Kambe's coupling scheme for a Heisenberg magnet on a graph of six sites and 15 bonds

Site i has spin sᵢ and spin vector Sᵢ (ħ = 1). Find the lowest eigenvalue E₀, and the fields h at which the magnetization jumps when −hΣᵢ Sᵢᶻ is added, for
  (a) H = −2S₁·S₂ + 5S₁·S₃ + 2S₁·S₄ + S₁·S₅ + S₁·S₆ + 5S₂·S₃ + 2S₂·S₄ + S₂·S₅ + S₂·S₆ + 2S₃·S₄ + S₃·S₅ + S₃·S₆ + S₄·S₅ + S₄·S₆ + 5S₅·S₆, with all spins 1
  (b) H = 4S₁·S₂ + S₁·S₃ + S₁·S₄ + 2S₁·S₅ + 2S₁·S₆ + S₂·S₃ + S₂·S₄ + 2S₂·S₅ + 2S₂·S₆ + S₃·S₄ + 2S₃·S₅ + 2S₃·S₆ + 2S₄·S₅ + 2S₄·S₆ + 4S₅·S₆, with all spins 1/2
  (c) H = 2S₁·S₂ − 2S₁·S₃ − 2S₁·S₄ + 3S₁·S₅ + 3S₁·S₆ − 2S₂·S₃ − 2S₂·S₄ + 3S₂·S₅ + 3S₂·S₆ − 2S₃·S₄ + 3S₃·S₅ + 3S₃·S₆ + 3S₄·S₅ + 3S₄·S₆ + S₅·S₆, with all spins 1/2
  (d) H = 3S₁·S₂ + 2S₁·S₃ − S₁·S₄ + S₁·S₅ + S₁·S₆ + 2S₂·S₃ − S₂·S₄ + S₂·S₅ + S₂·S₆ − S₃·S₄ + S₃·S₅ + S₃·S₆ + S₄·S₅ + S₄·S₆ + 2S₅·S₆, with all spins 1

(a) Let A = S₁ + S₂, B = A + S₃, C = B + S₄, D = S₅ + S₆, S = C + D. Then
  H = −2S₁·S₂ + 5A·S₃ + 2B·S₄ + 5S₅·S₆ + C·D = −(7/2)A² + (3/2)B² + (1/2)C² + 2D² + (1/2)S² − 13.
These squares commute, a group of spin p has the square p(p + 1), and only the triangle rule ties their spins. For each spin of each group, keep the least sum of the terms within it, with the spins of its two parts that reach it:
  For A, spin 0 gives 0; 1 gives −7; 2 gives −21
  For B, spin 0 from (1, 1) gives −7; 1 from (2, 1) gives −21 + 3 = −18; 2 from (2, 1) gives −21 + 9 = −12; 3 from (2, 1) gives −21 + 18 = −3
  For C, spin 0 from (1, 1) gives −18; 1 from (1, 1) gives −18 + 1 = −17; 2 from (1, 1) gives −18 + 3 = −15; 3 from (2, 1) gives −12 + 6 = −6; 4 from (3, 1) gives −3 + 10 = 7
  For D, spin 0 gives 0; 1 gives 4; 2 gives 12
  For S, spin 0 from (0, 0) gives −18; 1 from (1, 0) gives −17 + 1 = −16; 2 from (2, 0) gives −15 + 3 = −12; 3 from (2, 1) gives −15 + 4 + 6 = −5; 4 from (2, 2) gives −15 + 12 + 10 = 7; 5 from (3, 2) gives −6 + 12 + 15 = 21; 6 from (4, 2) gives 7 + 12 + 21 = 40

So E₀ = −18 − 13 = −31, at total spin 0. Minimizing each square separately would give −34, 9.7% too low. The slopes of the lower convex hull of the last line are the fields: the magnetization jumps to 1 at h = 2, to 2 at h = 4, to 3 at h = 7, to 4 at h = 12, to 5 at h = 14 and to 6 at h = 19.

(b) With the same groups,
  H = 4S₁·S₂ + A·S₃ + B·S₄ + 4S₅·S₆ + 2C·D = (3/2)A² − (1/2)C² + D² + S² − 27/4.
The least partial sums are
  For A, spin 0 gives 0; 1 gives 3
  For B, spin 1/2 from (0, 1/2) gives 0; 3/2 from (1, 1/2) gives 3
  For C, spin 0 from (1/2, 1/2) gives 0; 1 from (1/2, 1/2) gives −1; 2 from (3/2, 1/2) gives 3 − 3 = 0
  For D, spin 0 gives 0; 1 gives 2
  For S, spin 0 from (0, 0) gives 0; 1 from (1, 0) gives −1 + 2 = 1; 2 from (2, 0) gives 6; 3 from (2, 1) gives 2 + 12 = 14

So E₀ = −27/4, at total spin 0. Minimizing each square separately would give −39/4, 44% too low. The magnetization jumps to 1 at h = 1, to 2 at h = 5 and to 3 at h = 8.

(c) With the same groups,
  H = 2S₁·S₂ − 2A·S₃ − 2B·S₄ + S₅·S₆ + 3C·D = 2A² − (5/2)C² − D² + (3/2)S² − 3/4.
The least partial sums are
  For A, spin 0 gives 0; 1 gives 4
  For B, spin 1/2 from (0, 1/2) gives 0; 3/2 from (1, 1/2) gives 4
  For C, spin 0 from (1/2, 1/2) gives 0; 1 from (1/2, 1/2) gives −5; 2 from (3/2, 1/2) gives 4 − 15 = −11
  For D, spin 0 gives 0; 1 gives −2
  For S, spin 0 from (1, 1) gives −5 − 2 = −7; 1 from (2, 1) gives −11 − 2 + 3 = −10; 2 from (2, 1) gives −11 − 2 + 9 = −4; 3 from (2, 1) gives −11 − 2 + 18 = 5

So E₀ = −10 − 3/4 = −43/4, at total spin 1. Minimizing each square separately would give −71/4, 65% too low. The magnetization jumps to 2 at h = 6 and to 3 at h = 9.

(d) With the same groups,
  H = 3S₁·S₂ + 2A·S₃ − B·S₄ + 2S₅·S₆ + C·D = (1/2)A² + (3/2)B² − C² + (1/2)D² + (1/2)S² − 11.
The least partial sums are
  For A, spin 0 gives 0; 1 gives 1; 2 gives 3
  For B, spin 0 from (1, 1) gives 1; 1 from (0, 1) gives 3; 2 from (1, 1) gives 1 + 9 = 10; 3 from (2, 1) gives 3 + 18 = 21
  For C, spin 0 from (1, 1) gives 3; 1 from (0, 1) gives 1 − 2 = −1; 2 from (1, 1) gives 3 − 6 = −3; 3 from (2, 1) gives 10 − 12 = −2; 4 from (3, 1) gives 21 − 20 = 1
  For D, spin 0 gives 0; 1 gives 1; 2 gives 3
  For S, spin 0 from (1, 1) gives −1 + 1 = 0; 1 from (2, 1) gives −3 + 1 + 1 = −1; 2 from (2, 0) gives −3 + 3 = 0; 3 from (2, 1) gives −3 + 1 + 6 = 4; 4 from (3, 1) gives −2 + 1 + 10 = 9; 5 from (3, 2) gives −2 + 3 + 15 = 16; 6 from (4, 2) gives 1 + 3 + 21 = 25

So E₀ = −1 − 11 = −12, at total spin 1. Minimizing each square separately would give −31, 158% too low. The magnetization jumps to 2 at h = 1, to 3 at h = 4, to 4 at h = 5, to 5 at h = 7 and to 6 at h = 9.